Closing an energy window from both sides: 9 electrons in 8 orbitals of the radical cation of vinyl acetate with its C1–C2 bond stretched to 3.15 Å

C₄H₆O₂⁺, the radical cation of vinyl acetate (SMILES C=COC(C)=O, with its heavy atoms numbered from the left), with its C1–C2 bond stretched from 1.34 to 3.15 Å. Bond lengths in Å: C1–H7 1.09. We keep 9 electrons in 8 localized ROHF/6-31G* orbitals of the doublet, and freeze the other 36. Filled in the mean field: 1 = sp(O3), 2 = σ(C1–H7), 3 = p(O3), 4 = sp(C2). Half filled: 5 = p(C1). Empty: 6 = p′(C1), 7 = p(C2), 8 = σ*(C1–H7).

H = Σ h_pq E_pq + ½ Σ (pq|rs)(E_pq E_rs − δ_qr E_ps), where E_pq = a_p†a_q + b_p†b_q, and a and b annihilate up and down electrons. Our bounds are for this finite model, defined by these rounded integrals, with h_pq = h_qp, (pq|rs) = (qp|rs) = (rs|pq) and all others zero. Repulsion integrals under 8 were replaced by their mean field. All energies are in millihartree.
h11 = −3976, h22 = −3105, h33 = −3700, h44 = −3004, h55 = −2630, h66 = −2769, h77 = −2908, h88 = −2123, h12 = 1, h14 = 79, h15 = 1, h16 = 70, h17 = −35, h18 = 11, h24 = −1, h26 = −20, h28 = −192, h34 = 11, h36 = 28, h37 = 221, h45 = 2, h46 = 62, h48 = 10, h56 = 1, h57 = −3, h58 = 1, h68 = −132, h78 = 2
(11|11) = 889, (11|22) = 118, (11|33) = 654, (11|44) = 257, (11|55) = 122, (11|66) = 161, (11|77) = 375, (11|88) = 115, (22|22) = 710, (22|33) = 127, (22|44) = 206, (22|55) = 517, (22|66) = 471, (22|77) = 148, (22|88) = 640, (33|33) = 671, (33|44) = 301, (33|55) = 131, (33|66) = 174, (33|77) = 420, (33|88) = 123, (44|44) = 573, (44|55) = 225, (44|66) = 307, (44|77) = 487, (44|88) = 196, (55|55) = 606, (55|66) = 510, (55|77) = 159, (55|88) = 465, (66|66) = 557, (66|77) = 227, (66|88) = 427, (77|77) = 577, (77|88) = 142, (88|88) = 649
(13|13) = 66, (16|16) = 9, (17|17) = 15, (25|25) = 56, (26|26) = 46, (28|28) = 153, (37|37) = 79, (46|46) = 77, (47|47) = 63, (56|56) = 31, (58|58) = 29, (68|68) = 26
(11|14) = −9, (11|16) = −66, (11|17) = 18, (11|18) = −12, (11|36) = −9, (11|37) = −138, (11|46) = −45, (11|48) = −8, (22|14) = 9, (22|16) = 27, (22|18) = 8, (22|24) = −15, (22|26) = −25, (22|28) = 29, (22|37) = 8, (22|46) = 88, (22|48) = 26, (33|14) = −14, (33|16) = −41, (33|17) = 8, (33|18) = −8, (33|26) = 8, (33|28) = 8, (33|36) = −9, (33|37) = −115, (33|46) = −57, (33|48) = −10, (33|68) = 8, (44|14) = −10, (44|24) = 9, (44|26) = 17, (44|28) = 26, (44|37) = 67, (44|46) = −111, (44|48) = −21, (44|68) = 12, (55|14) = 10, (55|16) = 30, (55|28) = 114, (55|37) = 10, (55|46) = 96, (55|48) = 9, (55|68) = −16, (66|14) = 8, (66|16) = 31, (66|24) = 9, (66|26) = 17, (66|28) = 107, (66|37) = 19, (66|46) = 82, (77|14) = −16, (77|16) = −12, (77|26) = 11, (77|28) = 13, (77|37) = 55, (77|46) = −110, (77|48) = −19, (77|68) = 10, (88|14) = 8, (88|16) = 24, (88|18) = 9, (88|24) = −16, (88|26) = −20, (88|28) = −37, (88|46) = 77, (88|48) = 28
(13|17) = −30, (14|46) = 8, (16|37) = 14, (16|46) = 10, (24|26) = 14, (24|28) = 13, (25|56) = 9, (25|58) = 36, (26|28) = 13, (26|68) = 28, (28|46) = 25, (28|48) = −8, (34|47) = 18, (37|46) = −19, (45|56) = 10, (46|48) = 10, (47|67) = −19

We want a narrow window on the energy E of the lowest doublet. Is the lower bound or the trial state more at fault? The variational 2-RDM (two-electron reduced density matrix) lower bound, or bootstrap, is a semidefinite program. Its unknowns are the one- and two-body moments (expectation values), and it minimizes ⟨H⟩ under conditions that the true state meets. The moments that it finds, the minimizer, need not be those of any state. They can be taken real, and averaged over spin rotations. For an open shell, averaging over rotations makes the program smaller but the bound weaker. We start with the sum rules ⟨N⟩ = 9, ⟨E_pq N⟩ = 9⟨E_pq⟩ and ⟨S²⟩ = ¾, and with ⟨O†O⟩ ≥ 0 for every O that removes two electrons (the P condition), adds two (Q) or moves one (G). At each step we try further conditions, going on to larger ones, up to a limit, if none gains much. We shortlist them by their results, and from that list keep the cheapest that gains at least two thirds as much as the best. We then try some larger trial states, and take the smallest that would gain more than that condition did. As if full CI were out of reach, we allow at most 1999 coefficients.

For orbital 1, say, α1 = a1†a1, β1 = b1†b1, α1′ = 1 − α1, n1 = E11, m1 = 2 − n1, S1 is its spin, and z1, s1 and d1 project on zero, single and double occupation. A configuration lists the number of electrons in each orbital. The upper bound comes from a cheap configuration-interaction (CI) trial state, here CI in the configurations 22221000, 20221002, 22201020, 22201200, 22021020, 21221001, 22111110, 21211101 and 20221200, at −18940.035. Its main configurations, with their weights rounded down, are 22221000 96.7%, 22201020 0.97%, 20221002 0.71%, 22201200 0.44%, 22021020 0.35%, 21221001 0.35%. We start from the minimizer's likeliest configuration, and add others, now and later, in order of their gains in perturbation theory. Numbers are computed in floating point unless they are called proved. Proved bounds are rounded outwards. Unproved energies and gains can be off by 1 in their last digit, as we round them so that they add up. Working uses the printed numbers, an expectation value given without working uses the unrounded moments, and a 0 may be a small number rounded.

Step 1. P, Q and G give −18978.403, which leaves a gap of 38.368. We show a few of the moments, rounded, in units of 10⁻⁴. We mostly pick ones that differ a lot from the trial state's, or that a test below depends on.
moment | meaning | trial state | minimizer
n6 | electrons in p′(C1) | 144 | 3483
s5 | p(C1) singly occupied | 10000 | 7807
m3n7 | holes in p(O3) times electrons in p(C2) | 162 | 567
m4n7 | holes in sp(C2) times electrons in p(C2) | 407 | 1631
E64 | an electron from sp(C2) to p′(C1) | 5 | 1802
E86 | an electron from p′(C1) to σ*(C1–H7) | 0 | 752
E64m4 | an electron from sp(C2) to p′(C1), times holes in sp(C2) | 0 | −720
Against the trial state, the minimizer changes the terms of H that move no electrons by +87.02. Among the others, it saves most on moving an electron from sp(C2) to p′(C1) (−39.30), then an electron from p′(C1) to σ*(C1–H7) (−18.88), then a pair from sp(C2) to p′(C1) (−14.22).

Erdahl's T1 condition is ⟨O†O + OO†⟩ ≥ 0 for any sum O of products of three annihilators. The three-body terms cancel. T2 is like T1, but for products of a creator followed by two annihilators. The negative eigenvalues of the whole T1 matrix, over spin orbitals, add up to −6096 in those units, with most weight on products of the orbitals 467 (12%), 347 (11%), 258 (10%) and 447 (7%). Those of T2 add up to −16126, led by 6†47 (6%), 4†46 (5%), 2†46 (4%) and 4†28 (3%).

To find the numbered tests, we scan thousands of simple inequalities at the minimizer, and pick a few that it breaks, favouring short ones with a large estimated gain.

(1) An odd number of electrons in p(O3), sp(C2) and p(C2) leaves a net spin. With Y = m3 + m4 − n7 − 1 and T = S3 − S4 + S7, Y + 2Tz is odd, so its square is at least 1, and averaging over rotations gives 3Y² + 4T² ≥ 3.
⟨Y²⟩ = ⟨1 − m3 − m4 + 3 n7 + 2 z3 + 2 z4 + 2 d7 + 2 m3m4 − 2 m3n7 − 2 m4n7⟩ = 10000 − 333 − 1888 + 3(917) + 2(104) + 2(613) + 2(345) + 2(205) − 2(567) − 2(1631) = 8668
⟨T²⟩ = ⟨¾ s3 + ¾ s4 + ¾ s7 − 2 S3·S4 + 2 S3·S7 − 2 S4·S7⟩ = ¾(126) + ¾(661) + ¾(226) − 2(−32) + 2(−71) − 2(17) ≈ 648
⟨3Y² + 4T² − 3⟩ = 3(8668) + 4(648) − 30000 = −1404, which is impossible. The trial state gives 3.2.

(2) This tests the amplitude for moving an electron from sp(C2) to p′(C1) with the T1 operators u = a4b4a7, v = a4b6a7 and w = b4a6a7, writing (u,v) for ⟨u†v + vu†⟩.
(u,u) = ⟨α4β4α7 + α4′β4′α7′⟩ = ⟨½ n7 + z4 − ½ m4n7⟩ = ½(917) + 613 − ½(1631) = 256
(v,v) = ⟨α4β6α7 + α4′β6′α7′⟩ = ⟨½ m4 − ¼ m4n6 − ¼ m4n7 + ¼ n6n7 − ⅓ S4·S6 + ⅓ S4·S7 − ⅓ S6·S7⟩ = ½(1888) − ¼(2825) − ¼(1631) + ¼(1129) − ⅓(−515) + ⅓(17) − ⅓(−40) ≈ 303
(w,w) = ⟨β4α6α7 + β4′α6′α7′⟩ = ⟨½ m4 − ¼ m4n6 − ¼ m4n7 + ¼ n6n7 − ⅓ S4·S6 − ⅓ S4·S7 + ⅓ S6·S7⟩ = ½(1888) − ¼(2825) − ¼(1631) + ¼(1129) − ⅓(−515) − ⅓(17) + ⅓(−40) ≈ 265
(u,v) = ⟨−b6†b4α4′ + b6†b4α7⟩ = ⟨−½ E64m4 + ⅓ E64n7 + ⅙ E74E67⟩ = −½(−720) + ⅓(256) + ⅙(−67) ≈ 434
(u,w) = ⟨a6†a4β4′ − a6†a4α7⟩ = ⟨½ E64m4 − ⅙ E64n7 + ⅙ E74E67⟩ = ½(−720) − ⅙(256) + ⅙(−67) ≈ −414
(v,w) = ⟨−a4†b6†b4a6⟩ = ⟨⅔ S4·S6⟩ = ⅔(−515) ≈ −343
For O = 2u − v + w, (O,O) = 4(256) + 303 + 265 − 4(434) + 4(−414) − 2(−343) = −1114, which is impossible. The trial state gives 377.

T2′ extends T2 by letting each of its two squares add its own single annihilators, on any of the same orbitals, to O. Braces limit O to some orbitals. Three sets in braces give the orbitals for each of O's three factors. Doublet or quartet limits O to that spin. We can ask that a few orbitals have a positive reduced density matrix, with only the electron numbers and spins that the other orbitals can complete. Its higher moments are new unknowns, shared with any other condition on those orbitals.
A condition's cost is its number of Lagrange multipliers: one for an equation or inequality, and r(r + 1)/2 for each spin block with r rows, which makes 6304 for P, Q and G. Its least eigenvalue is that of its matrix at the current minimizer, in the moments' units, with a row for each distinct product of operators. Its gain is the rise in the bound when we add it and solve again. A density matrix has a row for each allowed state. Higher moments are chosen to make the least eigenvalue as large as possible, even where kept conditions share them.
To search for good orbitals for a type of condition, we estimate the gains of many choices, solve with up to three of the most promising, and list the best. Other candidates may just take the orbitals of a numbered test. In all we solve with 10 conditions, and list 6.
condition | cost | least eigenvalue | gain
(1) alone | 1 | – | 0.274
T1 on {4,6,7} | 37 | −215 | 3.911
density matrix of {4,6,7} | 105 | −16 | 4.688
doublet T1 on {7}{3,4,6,8}{3,4,6,8} | 136 | −258 | 6.889
T2′ on {3,4,6,7}†{4}{3,6,7} | 606 | −145 | 1.159
quartet T1 on {2,3,4,5,6,7,8} | 630 | −123 | 2.401
We keep the density matrix of {4,6,7}, and the gap falls to 33.680.

We can also lower the upper bound. The trial state has 18 coefficients, one for each spin-adapted configuration, and we try some with more.
trial state | coefficients | fall in energy
the same CI with 22211100 and 20221101 added | 22 | 3.455
the same CI with 22211100, 20221101, 21221100 and 22201101 added | 26 | 4.987
CISDT (up to three electrons moved from 22221000) | 984 | 9.604
CISDTQ (up to four electrons moved from 22221000) | 1835 | 10.643
We move to the same CI with 22211100, 20221101, 21221100 and 22201101 added, at −18945.022, and the gap falls to 28.693.

Step 2. The unit is now 10⁻³.
moment | meaning | trial state | minimizer
n6 | electrons in p′(C1) | 36 | 286
s5 | p(C1) singly occupied | 1000 | 823
m3n7 | holes in p(O3) times electrons in p(C2) | 16 | 66
m4n7 | holes in sp(C2) times electrons in p(C2) | 37 | 115
E64 | an electron from sp(C2) to p′(C1) | 97 | 172

The negative eigenvalues of T1 add up to −439, led by 347 (18%), 258 (11%), 467 (7%) and 268 (7%). Those of T2 add up to −1484, led by 4†28 (4%), 6†47 (4%), 2†25 (4%) and 4†46 (4%).

(3) An odd number of electrons in sp(C2) and p(C2) leaves a net spin. With Y = 2 m3 + m4 − n7 − 1 and T = S4 − S7, Y + 2Tz is odd, so 3Y² + 4T² ≥ 3.
⟨Y²⟩ = ⟨1 − m4 + 3 n7 + 8 z3 + 2 z4 + 2 d7 + 4 m3m4 − 4 m3n7 − 2 m4n7⟩ = 1000 − 144 + 3(75) + 8(12) + 2(49) + 2(28) + 4(12) − 4(66) − 2(115) = 885
⟨T²⟩ = ⟨¾ s4 + ¾ s7 − 2 S4·S7⟩ = ¾(46) + ¾(19) − 2(4) ≈ 41
⟨3Y² + 4T² − 3⟩ = 3(885) + 4(41) − 3000 = −181, which is impossible. The trial state gives 11.2.

(4) X = m1 + m3 + m4 − n7, or 6 less the electrons in sp(O3), p(O3), sp(C2) and p(C2), takes integer values, so X² ≥ X.
⟨X⟩ = ⟨m1 + m3 + m4 − n7⟩ = 8 + 39 + 144 − 75 = 116
⟨X²⟩ = ⟨m1 + m3 + m4 + n7 + 2 z1 + 2 z3 + 2 z4 + 2 d7 + 2 m1m3 + 2 m1m4 − 2 m1n7 + 2 m3m4 − 2 m3n7 − 2 m4n7⟩ = 8 + 39 + 144 + 75 + 2(0) + 2(12) + 2(49) + 2(28) + 2(2) + 2(4) − 2(7) + 2(12) − 2(66) − 2(115) = 104
⟨½X(X − 1)⟩ = ½(104) − ½(116) = −6, which is impossible. The trial state gives 8.4.

We solve with 11 conditions, and list 8.
condition | cost | least eigenvalue | gain
(3) alone | 1 | – | 0.431
density matrix of {3,4,7} | 105 | −0.61 | 3.669
doublet T1 on {7}{3,4,6,8}{3,4,6,8} | 136 | −11 | 2.686
T2′ on {2,6,8}†{5}{2,8} | 231 | −8.0 | 1.847
T1 on {5,7}{2,3,8}{2,4,6} | 731 | −10 | 3.502
T1 on {1,2,5,6,8} | 875 | −9.3 | 3.624
density matrix of {1,3,4,7} | 944 | −0.17 | 4.597
density matrix of {2,5,6,8} | 944 | −0.23 | 8.342
We keep the density matrix of {2,5,6,8}, and the gap falls to 20.351.

trial state | coefficients | fall in energy
the same CI with 12211200, 22121010, 22011120 and 12121110 added | 37 | 1.888
CI with a fixed number of electrons in each group of orbitals (2 in {1}, 2 in {2,8}, 2 in {3,7}, 2 in {4,6}, 1 in {5}) | 76 | −6.469
CI with at most one singly occupied orbital | 280 | −8.492
multireference CISD (up to two electrons moved from 22221000 or 22211100) | 569 | 4.323
The condition gained more, so the trial state stays.

Step 3.
moment | meaning | trial state | minimizer
n6 | electrons in p′(C1) | 36 | 211
s5 | p(C1) singly occupied | 1000 | 899
m3n7 | holes in p(O3) times electrons in p(C2) | 16 | 65
m4n7 | holes in sp(C2) times electrons in p(C2) | 37 | 113
E64 | an electron from sp(C2) to p′(C1) | 97 | 174
Against the trial state, the minimizer changes the terms of H that move no electrons by +55.00. Among the others, it saves most on moving an electron from sp(C2) to p′(C1) (−21.12), then an electron from p′(C1) to σ*(C1–H7) (−9.60), then a pair from sp(C2) to p′(C1) (−9.11).

The negative eigenvalues of T1 add up to −325, led by 347 (21%), 467 (7%), 456 (6%) and 447 (6%). Those of T2 add up to −1149, led by 6†47 (6%), 4†46 (4%), 5†47 (4%) and 6†37 (3%).

(5) An odd number of electrons in sp(O3), p(O3), sp(C2) and p(C2) leaves a net spin. With Y = m1 + m3 + m4 − n7 − 1 and T = S1 + S3 + S4 + S7, Y + 2Tz is odd, so 3Y² + 4T² ≥ 3.
⟨Y²⟩ = ⟨1 − m1 − m3 − m4 + 3 n7 + 2 z1 + 2 z3 + 2 z4 + 2 d7 + 2 m1m3 + 2 m1m4 − 2 m1n7 + 2 m3m4 − 2 m3n7 − 2 m4n7⟩ = 1000 − 7 − 39 − 148 + 3(81) + 2(0) + 2(12) + 2(46) + 2(26) + 2(2) + 2(3) − 2(7) + 2(15) − 2(65) − 2(113) = 887
⟨T²⟩ = ⟨¾ s1 + ¾ s3 + ¾ s4 + ¾ s7 + 2 S1·S3 + 2 S1·S4 + 2 S1·S7 + 2 S3·S4 + 2 S3·S7 + 2 S4·S7⟩ = ¾(7) + ¾(15) + ¾(55) + ¾(29) + 2(0) + 2(−2) + 2(0) + 2(−5) + 2(−9) + 2(5) = 57.5
⟨3Y² + 4T² − 3⟩ = 3(887) + 4(57.5) − 3000 = −109, which is impossible. The trial state gives 0.

(6) This tests the spins and occupations of p(O3), sp(C2) and p(C2) with the T1 operators u = a3a4b7 and v = a3b4a7.
(u,u) = ⟨α3α4β7 + α3′α4′β7′⟩ = ⟨½ n7 + ¼ m3m4 − ¼ m3n7 − ¼ m4n7 + ⅓ S3·S4 − ⅓ S3·S7 − ⅓ S4·S7⟩ = ½(81) + ¼(15) − ¼(65) − ¼(113) + ⅓(−5) − ⅓(−9) − ⅓(5) ≈ −0.6, which is already impossible
(v,v) = ⟨α3β4α7 + α3′β4′α7′⟩ = ⟨½ n7 + ¼ m3m4 − ¼ m3n7 − ¼ m4n7 − ⅓ S3·S4 + ⅓ S3·S7 − ⅓ S4·S7⟩ = ½(81) + ¼(15) − ¼(65) − ¼(113) − ⅓(−5) + ⅓(−9) − ⅓(5) = −3.25, which is already impossible
(u,v) = ⟨−a4†b7†b4a7⟩ = ⟨⅔ S4·S7⟩ = ⅔(5) ≈ 3.3
For O = u − v, (O,O) = −0.6 + (−3.25) − 2(3.3) = −10.45, which is impossible. The trial state gives 0.5.

We solve with 11 conditions, and list 7.
condition | cost | least eigenvalue | gain
(6) alone | 1 | – | 0.640
(6) for every choice of orbitals | 168 | – | 0.647
T1 on {4,7}{3,4,8}{4,6,7} | 259 | −7.8 | 1.808
quartet T1 on {1,3,4,5,6,7,8} | 630 | −9.8 | 0.385
T1 on {3,4,6,7,8} | 875 | −10 | 3.552
density matrix of {3,4,6,7} | 944 | −0.24 | 6.780
density matrix of {1,3,4,7} | 944 | −0.13 | 4.742
We keep the density matrix of {3,4,6,7}, and the gap falls to 13.571.

trial state | coefficients | fall in energy
the same CI with 12211200 and 22121010 added | 30 | 1.028
the same CI with 12211200, 22121010, 22011120, 12121110, 21201201, 22211001, 22101210 and 20201202 added | 44 | 3.145
multireference CISD (up to two electrons moved from 22221000, 22211100 or 22201020) | 697 | 4.890
CI with at most three singly occupied orbitals | 1400 | −0.300
The condition gained more, so the trial state stays.

Step 4.
moment | meaning | trial state | minimizer
n6 | electrons in p′(C1) | 36 | 169
s5 | p(C1) singly occupied | 1000 | 908
z4 | sp(C2) empty | 17 | 32
S4·S6 | spin correlation of sp(C2) and p′(C1) | −6 | −22
E64 | an electron from sp(C2) to p′(C1) | 97 | 172

The negative eigenvalues of T1 add up to −245, led by 456 (11%), 347 (10%), 467 (8%) and 147 (4%). Those of T2 add up to −949, led by 6†47 (5%), 4†46 (4%), 4†45 (4%) and 5†47 (3%).

(7) While sp(C2) holds one electron, the other orbitals have spin 0 or 1, to make ½ in all. Then S4·S = ½(S² + S4² − (S − S4)²) is ¾ or −¼. So S4·S ≥ −¼ s4.
⟨S4·S⟩ = ⟨¾ s4 + S1·S4 + S2·S4 + S3·S4 + S4·S5 + S4·S6 + S4·S7 + S4·S8⟩ = ¾(42) + (−3) + (−1) + (−2) + (−22) + (−22) + 4 + (−6) = −20.5
⟨¼ s4 + S4·S⟩ = ¼(42) + (−20.5) = −10, which is impossible. The trial state gives 0.7.

We solve with 20 conditions, and list 9. From a long list like this one we also drop some at random, but never the best of all.
condition | cost | least eigenvalue | gain
(7) alone | 1 | – | 0.120
(7) for every choice of orbitals | 8 | – | 0.120
density matrix of {4,5,6,8} | 944 | −0.22 | 2.767
density matrix of {1,3,4,7} | 944 | −0.04 | 1.513
T1 on {1,3,4,6,7,8} | 2695 | −5.1 | 1.441
quartet T2 on {2,4,5,6,8}†{2,5,6,7,8}{4,5,6,7,8} | 2850 | −7.1 | 0.567
T2′ on {1,4,5,6} | 2928 | −11 | 0.644
T1 on {5,7,8}{3,4,5,6}{2,3,4,5,6,8} | 3625 | −8.3 | 0.921
T1 on {1,2,3,4,6,7,8} | 6958 | −6.3 | 1.956
We keep the density matrix of {4,5,6,8}, and the gap falls to 10.804.

trial state | coefficients | fall in energy
the same CI with 12211200 and 22121010 added | 30 | 1.028
the same CI with 12211200, 22121010, 22011120 and 12121110 added | 37 | 1.888
multireference CISD (up to two electrons moved from 22221000 or 22211100) | 569 | 4.323
CISDT (up to three electrons moved from 22221000) | 984 | 4.617
We move to multireference CISD (up to two electrons moved from 22221000 or 22211100), at −18949.345, and the gap falls to 6.481.

We stop here, as the program now has too many unknowns.

These four additions cost 2937. Leaving out each addition in turn would lose 0.000, 8.451, 3.361 and 2.767. So the density matrix of {4,6,7} could now be dropped. For comparison, with the last trial state, P, Q and G would leave 12.203 with all of T1 at a cost of 15792, or 7.566 with all of T2′ at a cost of 164856.

For the member of the multiplet with Sz = S, which S₊ annihilates, instead of the average over rotations, P, Q and G alone would cost 18200 and leave an energy gap of 21.246.

For the conditions that we kept, the Lagrange multipliers write H as a constant plus terms with nonnegative expectation values (a sum-of-squares certificate, too long to print). Rounding them and the trial state, checking in exact arithmetic and rounding the result outwards proves −18955.827 ≤ E ≤ −18949.345.
Evaluating the certificate in the trial state shows where the remaining gap is, rounded so as to add up: 0.424 in P, 1.104 in Q, 3.366 in G, 0.119 in the density matrix of {4,6,7}, 0.394 in the density matrix of {2,5,6,8}, 0.539 in the density matrix of {3,4,6,7} and 0.535 in the density matrix of {4,5,6,8}. Full CI, which is affordable here, gives −18950.718, so 1.373 of the gap is the trial state's own error.